Moment hierarchy for a Kitaev–Heisenberg–Γ-type model on a three-coordinated hexagonal net, K = (−1, −1, −1), J = 0.5, Γ = 1

Spins 1/2 with Pauli matrices σ = (X, Y, Z) sit on an infinite three-coordinated hexagonal net. Its 3D cell has twelve sites (A1 to A12), and A7(0,0,1) is A7 shifted by (0,0,1) cells. Each cell's 18 bonds form three symmetry classes:
class 1, K₁ = −1: x-bonds A1–A2, A3–A7(0,0,1), A4–A12(0,0,−1), A5–A6, A8–A10, A9–A11 (making dimers)
class 2, K₂ = −1: y-bonds A1–A4, A2–A3, A5–A9(1,1,1), A6–A8, A7–A12, A10–A11(1,1,−1) (making dimers)
class 3, K₃ = −1: z-bonds A1–A8(−1,0,0), A2–A10(−1,0,1), A3–A5, A4–A9, A6–A7, A11–A12 (making dimers)
H = Σ K σᵞᵢσᵞⱼ + J Σ σᵢ·σⱼ + Γ Σ (σᵅᵢσᵝⱼ + σᵝᵢσᵅⱼ) counts each bond once, with J = 0.5 and Γ = 1. Here γ is the bond's own axis, and α and β are the other two. Bound the ground-state energy per site, e.

Bounds and proved ranges are rounded outwards (lower ends down, upper ends up). Gaps and percentages come from the printed numbers.

Let k₁, k₂, k₃ be the means of ⟨σᵞσᵞ⟩ over each class, c₁, c₂, c₃ those of ⟨σ·σ⟩ over each class and g₁, g₂, g₃ those of ⟨σᵅσᵝ + σᵝσᵅ⟩ over each class. Then e = −0.5 k₁ − 0.5 k₂ − 0.5 k₃ + 0.25 c₁ + 0.25 c₂ + 0.25 c₃ + 0.5 g₁ + 0.5 g₂ + 0.5 g₃. One bond is diagonal in Bell states, with levels −0.5, 1.5, −2.5, 1.5. Term by term, e ≥ −(3/2) × 2.5 = −3.7500.

Any state bounds e from above. These repeat a unit along the given cell vectors, perhaps with commuting or disjoint gates on top, so that interval arithmetic can evaluate them on the infinite lattice.
optimized unit | repeated by | e ≤
24 unentangled spins | (1,0,0) (0,1,0) (0,0,2) | −1.2929
24 spins with 36 commuting gates exp(−iθSᶻSᶻ), one a bond, in local axes | (1,0,0) (0,1,0) (0,0,2) | −1.6318
one 12-site cluster | (1,0,0) (0,1,0) (0,0,1) | −1.6027
one 16-site and one 8-site cluster joined by four 4-site, two 3-site and one 2-site gate | (1,0,0) (0,1,1) (0,0,2) | −1.7415

The matrix ⟨P†Q⟩ over any list of operators is positive semidefinite in every state. A ground state averaged over symmetries keeps its energy, so entries can be equated under translations and 12 point operations, and many vanish or coincide by spin symmetries and time reversal. Optimizing over the remaining entries, or moments, is a semidefinite program, whose dual certificate is verified in interval arithmetic. The list is centred on A1, with 1 included, and reach is the sum of an operator's sites' distances from the centre, in bonds. For example, with A1, A2, A4, A8(−1,0,0) as sites 0 to 3, the matrix's real part includes
P \ Q | X₀ | X₁ | X₂ | iZ₀Y₃ | iZ₀Z₁
X₀ | 1 | k₁ | ⟨X₀X₂⟩ | ⟨Y₀Y₃⟩ | (1/2)g₁
X₁ | k₁ | 1 | ⟨X₁X₂⟩ | 0 | (1/2)g₁
X₂ | ⟨X₀X₂⟩ | ⟨X₁X₂⟩ | 1 | 0 | 0
iZ₀Y₃ | ⟨Y₀Y₃⟩ | 0 | 0 | 1 | ⟨Z₁Y₃⟩
iZ₀Z₁ | (1/2)g₁ | (1/2)g₁ | 0 | ⟨Z₁Y₃⟩ | 1

rung | operators added (how many) | moments | e ≥ | relative gap to −1.7415 | seconds
1 | X, Y, Z to reach 1 (12); H's own bond strings to reach 1 (15) | 45 | −2.1837 | 25% | <0.1
2 | X, Y, Z to reach 2 (30) | 216 | −2.1809 | 25% | <0.1
3 | other Pauli strings on bonds to reach 1 (12) | 216 | −2.1021 | 21% | <0.1
4 | products of spins two steps apart to reach 2 (81) | 1296 | −2.0412 | 17% | 0.8
5 | three-spin products to reach 2 (81) | 1296 | −2.0371 | 17% | 1
6 | other Pauli strings on bonds to reach 3 (36) | 2568 | −2.0097 | 15% | 7
Three-spin products live on connected triples.

Starting from rung 5's −2.0371, each group of operators is either dropped or extended by one shell, and the extensions' gains were used to choose rung 6:
operators | e ≥ if dropped | next reach (how many) | moments | e ≥ if extended
X, Y, Z | −2.0375 | not run | – | –
H's own bond strings | −2.0378 | 3 (45) | 2946 | −2.0199
other Pauli strings on bonds | −2.0374 | 3 (36) | 2568 | −2.0097
products of spins two steps apart | −2.0965 | not run | – | –
three-spin products | −2.0412 | not run | – | –
Dropping products of spins two steps apart costs most, 0.0594 or 20% of that rung's gap. Of the extensions that were run, that of other Pauli strings on bonds gains most, 0.0274 or 9.3% of that rung's gap. Adding other Pauli strings on bonds gained 0.0788 at first, but only 0.0003 of that is lost by dropping them now.

Rung 6 raises the −3.7500 found by hand to −2.0097, with a separate certificate that isn't printed. So −2.0097 ≤ e ≤ −1.7415, which is 0.4486 to 0.7168 below the unentangled state's −1.2929. Diagonalizing 12 sites with periods (1,0,0) (0,1,0) (0,0,1) gives an uncertified −1.7698. Minimizing and maximizing a mean under rung 5 and e ≤ −1.7415 bounds it too.
symmetry-averaged mean | rung 6, uncertified | best trial state | proved range
k₁ | 0.503 | 0.439 | −0.322 to 0.918
k₂ | 0.503 | 0.460 | −0.322 to 0.918
k₃ | 0.503 | 0.339 | not run
c₁ | 0.436 | 0.287 | not run
c₂ | 0.436 | 0.392 | not run
c₃ | 0.436 | 0.148 | not run
g₁ | −1.055 | −0.917 | not run
g₂ | −1.055 | −0.931 | not run
g₃ | −1.055 | −0.810 | −1.808 to 0.018

At other values of Γ, rung 5 and a state with commuting gates, its repeating unit and angles chosen afresh for each row, give these bounds, beside some of the rung's uncertified means:
Γ | e ≥ | e ≤ | relative gap | g₁ | g₂ | g₃
0.25 | −0.8910 | −0.8035 | 11% | −0.70 | −0.70 | −0.70
0.5 | −1.2447 | −1.0160 | 23% | −1.03 | −1.03 | −1.03
0.75 | −1.6377 | −1.3358 | 23% | −1.06 | −1.06 | −1.06
1.25 | −2.4400 | −1.9286 | 27% | −1.08 | −1.08 | −1.08
1.5 | −2.8449 | −2.2710 | 25% | −1.08 | −1.08 | −1.08
2 | −3.6580 | −2.9144 | 26% | −1.09 | −1.09 | −1.09